Periodic minorants for the fluxonium potential 0.125φ² + 2 cos φ − cos 2φ

A Josephson junction shunted by an inductor, at half a flux quantum, has H = 4n² + V in units of its charging energy, with V = 0.125φ² + 2 cos φ − cos 2φ. Here n = −i d/dφ, and φ runs over the whole line. Bound the two lowest levels, E₀ and E₁.

Bounds, including those on π² and E₁ − E₀, are rounded outwards (lower ones down, upper ones up). Gaps come from the printed numbers.

Replacing the cosines by −3 leaves an oscillator of frequency √2, so E₀ ≥ −2.30 and E₁ ≥ −0.88. To do better, take a whole number M, put z = cos(φ/M), and keep the first J of the positive terms in φ² = M²[2(1 − z) + (1/3)(1 − z)² + (4/45)(1 − z)³ + …], for |φ| ≤ πM. Neumann cuts at ±πM only lower the levels, so in each parity the lesser of the inner level and the least V outside is a lower bound. With M = 3, V > 8.025 outside, as π² > 9.8, and J = 1 gives V ≥ −32z⁶ + 48z⁴ + 8z³ − 18z² − 8.25z + 3.25 inside. The inner problem's lowest even and odd states ψ have the sign of a factor G, so μₜ = ∫zᵗGψ dφ are moments of a positive measure (Handy and Bessis). Write (H − E)Gh(z) = GR, with primes for d/dz. Then ∫GRψ dφ = 0 is their recursion.
For E₀, with G = 1 and μ₀ = 1:
  R = ((4/9)z² − 4/9)h″ + (4/9)zh′ + (−32z⁶ + 48z⁴ + 8z³ − 18z² − 8.25z + 3.25 − E)h
  −32μₜ₊₆ + 48μₜ₊₄ + 8μₜ₊₃ − 18μₜ₊₂ − 8.25μₜ₊₁ + [(1/36)(16t² + 117) − E]μₜ − (4/9)t(t − 1)μₜ₋₂ = 0
  μ₆ = (13 − 4E − 33μ₁ − 72μ₂ + 32μ₃ + 192μ₄)/128
  μ₇ = (133μ₁ − 36Eμ₁ − 297μ₂ − 648μ₃ + 288μ₄ + 1728μ₅)/1152
  μ₈ = (287 − 108E − 891μ₁ − 1582μ₂ − 72Eμ₂ + 270μ₃ + 3888μ₄ + 576μ₅)/2304
At E = 0.1,
  h = z⁶ − 1.7z⁴ − 0.5z³ + 0.8z² + 0.45z + 0.25
  h′ = 6z⁵ − 6.8z³ − 1.5z² + 1.6z + 0.45
  h″ = 30z⁴ − 20.4z² − 3z + 1.6
  R = −32z¹² + 102.4z¹⁰ + 24z⁹ − 125.2z⁸ − 60.25z⁷ + 76.15z⁶ + 51.025z⁵ − (22907/900)z⁴ − 16.275z³ + (17267/3600)z² + (533/600)z + 11/144
R is positive for −1 < z < 1, with minimum 0.028 at z ≈ 0.935. As h > 0 too, the local energy E + R/h exceeds E, and E₀ > 0.1 (Barta).
For E₁, with G = sin(φ/6) and μ₀ = 1:
  R = ((4/9)z² − 4/9)h″ + ((8/9)z + 4/9)h′ + (−32z⁶ + 48z⁴ + 8z³ − 18z² − 8.25z + 121/36 − E)h
  −32μₜ₊₆ + 48μₜ₊₄ + 8μₜ₊₃ − 18μₜ₊₂ − 8.25μₜ₊₁ + [(1/36)(16t² + 16t + 121) − E]μₜ + (4/9)tμₜ₋₁ − (4/9)t(t − 1)μₜ₋₂ = 0
  μ₆ = (121 − 36E − 297μ₁ − 648μ₂ + 288μ₃ + 1728μ₄)/1152
  μ₇ = (16 + 153μ₁ − 36Eμ₁ − 297μ₂ − 648μ₃ + 288μ₄ + 1728μ₅)/1152
  μ₈ = (299 − 108E − 827μ₁ − 1510μ₂ − 72Eμ₂ + 270μ₃ + 3888μ₄ + 576μ₅)/2304
At E = 0.2,
  h = z⁶ − 0.5z⁵ − 2z⁴ + 1.5z² + 0.8z + 0.34
  h′ = 6z⁵ − 2.5z⁴ − 8z³ + 3z + 0.8
  h″ = 30z⁴ − 10z³ − 24z² + 3
  R = −32z¹² + 16z¹¹ + 112z¹⁰ − 16z⁹ − 166z⁸ − 40.85z⁷ + (221531/1800)z⁶ + (4415/72)z⁵ − (19271/450)z⁴ − (41699/1800)z³ + (4013/600)z² + (1061/600)z + 0.097
R is positive for −1 < z < 1, with minimum 0.0050 at z ≈ 0.537. Also h > 0, so E₁ > 0.2.

The table has the best bounds found for other M and J too, each with an exactly checked h. Diagonalization guides the choice of M, E and the highest moment, and the times leave out the lower orders run first. The gap is from E₀'s lower bound to its best upper bound, which is given below, relative to E₁ − E₀ ≈ 0.378.

M | J | highest moment in either parity | E₀ ≥ | E₁ ≥ | gap | seconds
3 | 1 | 24 | 0.482 | 0.81 | 0.25 | 0.5
3 | 2 | 24 | 0.559 | 0.927 | 0.049 | 0.6
4 | 1 | 32 | 0.523 | 0.878 | 0.14 | 1
4 | 3 | 40 | 0.5763 | 0.9541 | 0.0030 | 2
5 | 4 | 48 | 0.577399 | 0.955701 | 1.2×10⁻⁴ | 4
6 | 8 | 56 | 0.57744318 | 0.95577397 | 5.0×10⁻⁷ | 9

For M = 4 and J = 3 the potential is (−5760z⁸ + 11520z⁶ − 6480z⁴ − 8z³ + 774z² − 264z + 263)/45. Moments up to z⁸, z¹², z¹⁶, z²⁰, z²⁴, z³² and z⁴⁰ give E₀ ≥ −1.9, −0.6, 0.36, 0.539, 0.5732, 0.5763 and 0.5763.

From above, a Gaussian of variance v, and φ times it, have the energies
  1/v + 0.125v + 2 exp(−0.5v) − exp(−2v)
  3/v + 0.375v + 2(1 − v) exp(−0.5v) − (1 − 4v) exp(−2v)

oscillator states of each parity | v | E₀ ≤ | E₁ ≤
1 | 6 | 1.02 | 2.26
4 | 1.4 | 0.5847 | 0.974
12 | 1.4 | 0.5774478 | 0.9557794
45 | 1 | 0.57744337 | 0.95577425

So the best bounds put the transition energy E₁ − E₀ in [0.37833060, 0.37833107].